Forces and potentials from energy bounds for ¹Σg⁺, ³Σu⁺ and ¹Σu⁺ in Be₂⁶⁺ at R = 0.4 bohr

Two electrons move in the continuum around fixed nuclei: Be(1) and Be(2) are a distance R apart, where R = 0.4. In atomic units Ĥ = h₁ + h₂ + 1/r₁₂, with h = −∇²/2 − 4/r_Be(1) − 4/r_Be(2). Energies omit the nuclear repulsion, 16/0.4 = 40. The point group is D∞h, of whose rotations about the z axis only multiples of 45° are used to sort the states. In each of the sectors ¹Σg⁺ (totally symmetric), ³Σu⁺ (transforming like z) and ¹Σu⁺, the levels are E₀ ≤ E₁ ≤ …, with each multiplet counted once. What does an enclosure of E₀ prove about the exact state?

Bounds are rounded outwards (lower ones and ρ down, upper ones up), and the factor 2λ + 2c − s is rounded up. Relative widths come from the printed numbers.

Certified lower bounds on the levels of h include −19.456 (1σg), −10.139 (1σu), −6.122 (2σg), −4.031 (2σu), −3.687 (3σg) and −2.183 (3σu). Their sums bound the levels of Ĥ, as the repulsion is positive. Bazley's projection, 1/r₁₂ ≥ (Q r₁₂ Q)⁻¹ with Q spanned by the pairs of 41 orbitals, restores part of it:

sector | some low configurations without repulsion | Bazley's E₀ ≥ | Bazley's E₁ ≥
¹Σg⁺ | (1σg)² −38.912, 1σg 2σg −25.578, 1σg 3σg −23.143 | −36.251 | −24.360
³Σu⁺ | 1σg 1σu −29.595, 1σg 2σu −23.487, 1σg 3σu −21.639 | −27.944 | −22.682
¹Σu⁺ | 1σg 1σu −29.595, 1σg 2σu −23.487, 1σg 3σu −21.639 | −27.231 | −22.599

A normalized ψ of K correlated Gaussians has λ = ⟨Ĥ⟩ and r = (Ĥ − λ)ψ. Even with half its kinetic energy, h is certified to stay above −29. So with T the electrons' kinetic energy and any s > 0, Ĥ + c ≥ (T + s)/2 for c = 58 + s/2. Given ρ ≤ E₁ and μ ≥ ⟨r|(Ĥ + c)⁻¹|r⟩, the weighted Temple inequality bounds λ − E₀ by ε = μ(ρ + c)/(ρ − λ). Where Bazley's bound on E₀ is closer, ε is the distance to that. The part χ of ψ orthogonal to the exact state lies above ρ and has ⟨χ|Ĥ − E₀|χ⟩ ≤ ε, so ‖χ‖² ≤ b = ε/(ρ − λ) and ⟨χ|T|χ⟩ ≤ τ = 2ε + (2λ + 2c − s)b. By hydrogen's inequality ⟨χ|1/r|χ⟩ ≤ ‖χ‖‖∇χ‖, its 1/r₁₂ is at most √(bτ), and its Σ1/r over both electrons twice that. For an operator A ≥ 0, √⟨A⟩ obeys the triangle inequality, so the exact mean lies between the two values (√⟨ψ|A|ψ⟩ ± √⟨χ|A|χ⟩)², once the larger is divided by 1 − b. Each step is rounded outwards, with μ covering the rounding of λ, and each ± has one more unit in its last digit for the rounding of the root before it.

¹Σg⁺ has ρ = −24.36, s = 10 and c = 63. Some smaller bases give:

K | λ | μ | ε | b | τ | √(T in ψ) ± √τ | exact T
16 | −36.0689 | 0.00743 | 0.0246 | 0.00211 | 0.142 | 4.584 ± 0.378 | [17.6, 24.7]
32 | −36.07143 | 0.000607 | 0.00201 | 0.000172 | 0.0116 | 4.585 ± 0.109 | [20.0, 22.1]
64 | −36.071635 | 3.27×10⁻⁵ | 0.000108 | 9.23×10⁻⁶ | 0.000621 | 4.5846 ± 0.0251 | [20.78, 21.25]

At K = 128 (12 s), λ = −36.07164577 and μ = 2.76×10⁻⁶. Rounding up, ε = 0.00000911, b = 0.00000911/11.71164577 = 7.78×10⁻⁷, τ = 2·0.00000911 + 43.86·7.78×10⁻⁷ = 5.24×10⁻⁵ and √(bτ) = 6.39×10⁻⁶.

A | mean in ψ | its root ± √(bound in χ) | exact mean | relative width
T | 21.018917 | 4.58464 ± 0.00725 | [20.95, 21.09] | 0.67%
1/r₁₂ | 2.735125 | 1.65382 ± 0.00254 | [2.726, 2.744] | 0.66%
Σ1/r_Be(1) | 7.478211 | 2.73463 ± 0.00359 | [7.458, 7.498] | 0.53%

³Σu⁺ has ρ = −22.682, s = 10 and c = 63. Some smaller bases give:

K | λ | μ | ε | b | τ | √(T in ψ) ± √τ | exact T
16 | −27.903 | 0.0190 | 0.041 | 0.00786 | 0.556 | 4.761 ± 0.747 | [16, 31]
32 | −27.9114 | 0.00132 | 0.0102 | 0.00196 | 0.139 | 4.761 ± 0.374 | [19.2, 26.5]
64 | −27.911924 | 7.39×10⁻⁵ | 0.000570 | 0.000109 | 0.00770 | 4.7611 ± 0.0879 | [21.8, 23.6]

At K = 128 (15 s), λ = −27.9119488 and μ = 6.20×10⁻⁶. Rounding up, ε = 0.0000478, b = 0.0000478/5.2299488 = 9.14×10⁻⁶, τ = 2·0.0000478 + 60.18·9.14×10⁻⁶ = 0.000646 and √(bτ) = 7.69×10⁻⁵.

A | mean in ψ | its root ± √(bound in χ) | exact mean | relative width
T | 22.66804 | 4.7611 ± 0.0256 | [22.42, 22.92] | 2.2%
1/r₁₂ | 1.646470 | 1.28315 ± 0.00878 | [1.624, 1.670] | 2.8%
Σ1/r_Be(1) | 6.52831 | 2.5551 ± 0.0126 | [6.46, 6.60] | 2.1%

¹Σu⁺ has ρ = −22.599, s = 20 and c = 68. Some smaller bases give:

K | λ | μ | ε | b | τ | √(T in ψ) ± √τ | exact T
32 | −27.0372 | 0.00231 | 0.0237 | 0.00535 | 0.379 | 4.588 ± 0.617 | [15, 28]
64 | −27.03806 | 0.000113 | 0.00116 | 0.000262 | 0.0186 | 4.588 ± 0.138 | [19.8, 22.4]
128 | −27.038100 | 1.48×10⁻⁵ | 0.000152 | 3.43×10⁻⁵ | 0.00243 | 4.5877 ± 0.0494 | [20.59, 21.51]

At K = 256 (54 s), λ = −27.0381049 and μ = 2.71×10⁻⁶. Rounding up, ε = 0.0000278, b = 0.0000278/4.4391049 = 6.27×10⁻⁶, τ = 2·0.0000278 + 61.93·6.27×10⁻⁶ = 0.000444 and √(bτ) = 5.28×10⁻⁵.

A | mean in ψ | its root ± √(bound in χ) | exact mean | relative width
T | 21.04744 | 4.5877 ± 0.0212 | [20.85, 21.25] | 1.9%
1/r₁₂ | 2.370968 | 1.53979 ± 0.00728 | [2.348, 2.394] | 1.9%
Σ1/r_Be(1) | 6.30706 | 2.5114 ± 0.0104 | [6.25, 6.36] | 1.7%

The total energy E is E₀ ∈ [λ − ε, λ] plus the centres' own 40. The virial theorem gives the force on a uniform stretch, −R dE/dR = E + ⟨T⟩:

state | E | E + ⟨T⟩ | dE/dR | the frame tends to
¹Σg⁺ | [3.9283, 3.9284] | [24.8783, 25.0184] | [−62.55, −62.19] | expand
³Σu⁺ | [12.0880, 12.0881] | [34.5080, 35.0081] | [−87.6, −86.2] | expand
¹Σu⁺ | [12.9618, 12.9619] | [33.8118, 34.2119] | [−85.6, −84.5] | expand

The exact means are ordered (with overlapping ones in braces) as follows.
T: {¹Σu⁺, ¹Σg⁺} < ³Σu⁺
1/r₁₂: ³Σu⁺ < ¹Σu⁺ < ¹Σg⁺
Σ1/r_Be(1): ¹Σu⁺ < ³Σu⁺ < ¹Σg⁺